Proving the ground-state spin of an eight-site piece of the triangular lattice as a site energy varies

The sites, with one orbital each, lie on a triangular grid:

   1   2
 3       4   5
   6   7
         8

The eight nearest-neighbour bonds are 1–2, 4–5, 6–7–8, 1–3, 2–4, 3–6 and 4–7. The Hamiltonian is H = −t Σ hᵢⱼ + U Σ nᵢ↑nᵢ↓, where hᵢⱼ = Σσ (c†ᵢσ cⱼσ + h.c.) hops along a bond. Here t = 1 and U = 4, so energies are in units of t.

Let H(λ) be this Hamiltonian with the energy of sites 5 and 8 raised by λ. E(S) is the finite model's lowest energy with eight electrons and total spin S. Which spin is lowest at each point of 3 ≤ λ ≤ 6?

Lower bounds are rounded down, intervals where the spin is proved are rounded inwards, and those that contain a crossing outwards. Percentages come from the printed intervals.

Values on a grid prove nothing in between, but each E is a minimum of functions linear in λ, and so is concave. It therefore lies above the chord through any two lower bounds, between their points, and below the straight line ⟨H(λ)⟩ of any one trial state, whose slope is that state's occupation of the shifted sites. The lower bounds below come from verified Cholesky factorizations (the numbers of multiplets are 1764 for S = 0 and 2352 for S = 1; 18 s in all), and the lines from the lowest state at each point, rounded upwards.

λ | E(0) ≥ | line above E(0) | E(1) ≥ | line above E(1) | other spins ≥
3 | 0.6583 | −3.3689 + 1.3425λ | 0.9514 | −2.7751 + 1.2423λ | 2.2725
4 | 1.7888 | −1.8446 + 0.9084λ | 1.8937 | −0.7706 + 0.6662λ | 3.4449
4.42 | 2.1306 | −1.0546 + 0.7207λ | 2.1355 | −0.0465 + 0.4937λ | 3.7126
4.5 | 2.1869 | −0.9017 + 0.6864λ | 2.1739 | 0.0746 + 0.4666λ | 3.7507
5 | 2.4801 | 0.012 + 0.4937λ | 2.3711 | 0.7128 + 0.3317λ | 3.9542
6 | 2.8365 | 1.3393 + 0.2496λ | 2.6188 | 1.5183 + 0.1835λ | 4.2269

The lines above E(1) from λ = 5 and 6 meet at λ ≈ 5.4352, at a height of 2.5157. The nearest rival chord, under E(0), is at 2.6352 there and clears both ends too, so S = 1 on that whole interval. Between λ = 4.42 and 4.5, the chord under E(1) minus the line −1.0546 + 0.7207λ above E(0) goes from 0.004606 to −0.01465, which gives S = 0 from 4.42 up to 4.4391. Between λ = 5 and 4.5, the chord under E(0) minus the line 0.7128 + 0.3317λ above E(1) goes from 0.1088 to −0.01855, which gives S = 1 from 5 down to 4.573. The points were chosen one at a time, each near the middle of a long stretch that was still open. Using every interval's chords and the lines from its two ends, they decide this much:

point added | proved | share of the range left open
3 and 6 | S = 0 on (3, 3.37); S = 1 on (5.6, 6) | 74%
4 | S = 0 on (3, 4.19); S = 1 on (5.37, 6) | 39%
5 | S = 0 on (3, 4.24); S = 1 on (4.7, 6) | 15%
4.5 | S = 0 on (3, 4.395); S = 1 on (4.462, 6) | 2.2%
4.42 | S = 0 on (3, 4.4391); S = 1 on (4.4441, 6) | 0.17%

The singlet and the triplet cross somewhere in 4.4391 ≤ λ ≤ 4.4441. At λ = 4.42 their lines' slopes are 0.7207 and 0.4937, so raising λ favours the triplet.